From D towards DQG, one inequality at a time: the vinylacetylene radical cation (H₂CCHCCH⁺) with C2–C3 at 2.3 Å, (5e, 5o)

The model geometry is planar Cs, with these bond lengths in Å: C1–C2 1.39; C2–C3 1.38; C3–C4 1.24; C1–H1 1.09; C1–H2 1.09; C2–H3 1.09; C4–H4 1.08. Angles: C2–C3–C4 180°, C3–C4–H4 180°, C3–C2–C1 122°, H3–C2–C1 120°, H1–C1–C2 120°, H2–C1–C2 121°. Dihedral: C3–C2–C1–H1 180°. From there C2–C3 is set to 2.3 Å, the pieces moving rigidly. H is the Coulomb Hamiltonian of 5 electrons in the 5 natural orbitals of a ²A″ CASSCF/6-31G solution, with 11 inner orbitals (11 a′) kept full. This finite model is defined by its integrals in double precision, and its lower bounds say nothing about the continuum.

Orbitals (Cs labels; main atomic weights):
1 (a″): π(C3–C4); C3 2p 51%, C4 2p 46%
2 (a′): σ(C2–C3); C2 2p 41%, C3 2p 30%
3 (a″): π(C1–C2); C2 2p 49%, C1 2p 48%
4 (a′): σ*(C2–C3); C2 2p 34%, C3 2p 29%, C3 2s 22%
5 (a″): π*(C3–C4); C4 2p 52%, C3 2p 48%

The determinant Φ with occupations |22100⟩ and unpaired spins up lies at −153.1293 hartree. E is H's lowest doublet eigenvalue, in millihartree (mEh) from there, and −E will be called the correlation energy. Starting from the D lower bound, how much does each short violated inequality of type Q or G buy?

Energy bounds are rounded outwards (lower ones down, upper ones up). The gaps and percentages that follow come from the printed numbers.

⟨H⟩ is linear in the one- and two-electron density matrices (the moments), so its minimum under conditions that every state obeys is a lower bound, here certified in interval arithmetic. The minimizing moments are called the optimum. With annihilators a, occupations n = a†a and their total N, ⟨B†B⟩ ≥ 0 for any linear combination B of monomials aa (D), a†a† (Q) or a†a (G). With S_z = S = 1/2, the sum rules are ⟨X(N↑ − 3)⟩ = ⟨X(N↓ − 2)⟩ = ⟨XS₊⟩ = 0 for X = 1 or a†a.

Full CI (39 ²A″ functions) gives a state Ψ with the leading weights |22100⟩ 0.853, |20120⟩ 0.080, |02102⟩ 0.031, |21110⟩ 0.013, |11111⟩ 0.010, |11210⟩ 0.0046 and occupations 1.910, 1.801, 1.005, 0.200, 0.084. Ψ proves E ≤ −94.65 and is numerically exact, so a lower bound's gap to that is its own slack. D gives E ≥ −957.3, a gap of 911% of the correlation energy, and DQG gives E ≥ −100.99 (6.7%, in 0.1 s). Each step below finds a few monomials that expose a violation in the last optimum, imposes the condition on all their combinations (a small block of its matrix), and minimizes again. Progress is given as a share of the way from D to DQG. Moments are uncertified, and those of the D optimum include the occupations 0.234, 1.513, 2.260, 0.987, 0.005.

Step 1. The optimum violates Q on orbital 3 [π(C1–C2)]. For B = a†₃↑a†₃↓, B†B = (1−n₃↑)(1−n₃↓) = 1 − n₃↑ − n₃↓ + n₃↑n₃↓ has the mean 0.001 in Ψ, but −1.260 in that optimum. Then E ≥ −940.2, up by 17.1, and 2.0% of the way.

Step 2. The optimum violates G on orbitals 1 [π(C3–C4)] and 2 [σ(C2–C3)]. For B = a†₁↑a₂↓, B†B = (1−n₁↑)n₂↓ = n₂↓ − n₁↑n₂↓ has the mean 0.032 in Ψ, but −0.809 in that optimum. Then E ≥ −907.1, up by 33.1, and 5.9% of the way.

Step 3. The optimum violates G on orbitals 1 [π(C3–C4)], 2 [σ(C2–C3)], 3 [π(C1–C2)] and 4 [σ*(C2–C3)]. Take B₁ = a†₃↑a₄↓ and B₂ = a†₁↑a₂↓.
rounded mean of | Ψ | after step 2
B₁†B₁ = (1−n₃↑)n₄↓ = n₄↓ − n₃↑n₄↓ | 0.000 | 0.168
B₂†B₂ = (1−n₁↑)n₂↓ = n₂↓ − n₁↑n₂↓ | 0.032 | 0.000
B₁†B₂ = a†₄↓a₃↑a†₁↑a₂↓ = a†₁↑a†₄↓a₃↑a₂↓ | 0.000 | −0.943
In the last column B₂ has a mean square of about zero, which by Cauchy–Schwarz leaves no room for such a cross term. For B = B₁ + B₂, ⟨B†B⟩ = 0.168 + 0.000 − 2×0.943 = −1.718, against 0.032 in Ψ. Then E ≥ −888.8, up by 18.3, and 8.0% of the way.

Step 4. The optimum violates G on orbitals 1 [π(C3–C4)] and 2 [σ(C2–C3)]. For B = a†₂↑a₁↓, B†B = n₁↓(1−n₂↑) = n₁↓ − n₁↓n₂↑ has the mean 0.083 in Ψ, but −0.565 in that optimum. Then E ≥ −875.2, up by 13.6, and 9.6% of the way.

Step 5. The optimum violates G on orbitals 1 [π(C3–C4)], 2 [σ(C2–C3)], 3 [π(C1–C2)] and 4 [σ*(C2–C3)]. Take B₁ = a†₄↑a₁↑ and B₂ = a†₂↑a₃↑.
rounded mean of | Ψ | after step 4
B₁†B₁ = n₁↑(1−n₄↑) = n₁↑ − n₁↑n₄↑ | 0.861 | 0.434
B₂†B₂ = (1−n₂↑)n₃↑ = n₃↑ − n₂↑n₃↑ | 0.095 | 0.093
B₁†B₂ = a†₁↑a₄↑a†₂↑a₃↑ = −a†₁↑a†₂↑a₄↑a₃↑ | 0.000 | −0.954
In the last column the cross term's size exceeds the Cauchy–Schwarz limit √(0.434×0.093) = 0.201. For B = B₁ + B₂, ⟨B†B⟩ = 0.434 + 0.093 − 2×0.954 = −1.381, against 0.956 in Ψ. Then E ≥ −857.2, up by 18.0, and 12% of the way.

Step 6. The optimum violates G on orbitals 1 [π(C3–C4)], 2 [σ(C2–C3)] and 4 [σ*(C2–C3)]. Take B₁ = a†₁↑a₄↑ and B₂ = a†₁↑a₂↑.
rounded mean of | Ψ | after step 5
B₁†B₁ = (1−n₁↑)n₄↑ = n₄↑ − n₁↑n₄↑ | 0.008 | 0.024
B₂†B₂ = (1−n₁↑)n₂↑ = n₂↑ − n₁↑n₂↑ | 0.038 | −0.217
B₁†B₂ = (1 − n₁↑)a†₄↑a₂↑ | 0.003 | −0.688
The last column's −0.217 for B₂ is already impossible, and the cross term makes it worse. For B = B₁ + B₂, ⟨B†B⟩ = 0.024 − 0.217 − 2×0.688 = −1.569, against 0.052 in Ψ. Then E ≥ −843.4, up by 13.8, and 13% of the way.

Step 7. The optimum violates G on orbitals 1 [π(C3–C4)], 2 [σ(C2–C3)], 3 [π(C1–C2)] and 4 [σ*(C2–C3)]. Take B₁ = a†₄↑a₃↓ and B₂ = a†₂↑a₁↓.
rounded mean of | Ψ | after step 6
B₁†B₁ = n₃↓(1−n₄↑) = n₃↓ − n₃↓n₄↑ | 0.003 | 0.136
B₂†B₂ = n₁↓(1−n₂↑) = n₁↓ − n₁↓n₂↑ | 0.083 | 0.000
B₁†B₂ = a†₃↓a₄↑a†₂↑a₁↓ = a†₂↑a†₃↓a₄↑a₁↓ | 0.012 | −0.767
In the last column B₂ has a mean square of about zero, which by Cauchy–Schwarz leaves no room for such a cross term. For B = B₁ + B₂, ⟨B†B⟩ = 0.136 + 0.000 − 2×0.767 = −1.398, against 0.110 in Ψ. Then E ≥ −830.8, up by 12.6, and 15% of the way.

Step 8. The optimum violates G on orbitals 1 [π(C3–C4)], 2 [σ(C2–C3)] and 3 [π(C1–C2)]. Take B₁ = a†₃↑a₂↓ and B₂ = a†₂↑a₁↓.
rounded mean of | Ψ | after step 7
B₁†B₁ = n₂↓(1−n₃↑) = n₂↓ − n₂↓n₃↑ | 0.002 | 0.226
B₂†B₂ = n₁↓(1−n₂↑) = n₁↓ − n₁↓n₂↑ | 0.083 | 0.002
B₁†B₂ = a†₂↓a₃↑a†₂↑a₁↓ = a†₂↑a†₂↓a₃↑a₁↓ | 0.001 | −0.717
In the last column the cross term's size exceeds the Cauchy–Schwarz limit √(0.226×0.002) = 0.021. For B = B₁ + B₂, ⟨B†B⟩ = 0.226 + 0.002 − 2×0.717 = −1.206, against 0.087 in Ψ. Then E ≥ −822.9, up by 7.9, and 16% of the way.

Step 9. The optimum violates G on orbitals 1 [π(C3–C4)], 2 [σ(C2–C3)] and 4 [σ*(C2–C3)]. Take B₁ = a†₄↑a₁↓ and B₂ = a†₂↑a₁↓.
rounded mean of | Ψ | after step 8
B₁†B₁ = n₁↓(1−n₄↑) = n₁↓ − n₁↓n₄↑ | 0.857 | 0.089
B₂†B₂ = n₁↓(1−n₂↑) = n₁↓ − n₁↓n₂↑ | 0.083 | 0.010
B₁†B₂ = −n₁↓a†₂↑a₄↑ | −0.058 | −0.599
In the last column the cross term's size exceeds the Cauchy–Schwarz limit √(0.089×0.010) = 0.030. For B = B₁ + B₂, ⟨B†B⟩ = 0.089 + 0.010 − 2×0.599 = −1.099, against 0.824 in Ψ. Then E ≥ −807.9, up by 15.0, and 17% of the way.

Step 10. The optimum violates G on orbitals 1 [π(C3–C4)] and 3 [π(C1–C2)]. For B = a†₃↑a₁↓, B†B = n₁↓(1−n₃↑) = n₁↓ − n₁↓n₃↑ has the mean 0.009 in Ψ, but −0.450 in that optimum. Then E ≥ −785.7, up by 22.2, and 20% of the way.

Some later steps, taken in the same way:
step | type | the block's lowest eigenvalue | E ≥ | of the way | gap over −E
15 | Q | −0.34 | −710.1 | 29% | 650%
20 | G | −0.38 | −590.6 | 43% | 524%
30 | Q | −0.22 | −507.5 | 53% | 436%
40 | Q | −0.16 | −473.0 | 57% | 400%

At step 10, withdrawing the block of step 1, 2, 3, 4, 5, 6, 7, 8, 9 or 10 would cost 34.3, under 0.1, 0.4, under 0.1, 0.7, 28.2, 8.2, 7.6, 37.2 or 22.2 mEh. After step 40, the whole matrices still have an eigenvalue of −0.29 in Q and −1.2 in G.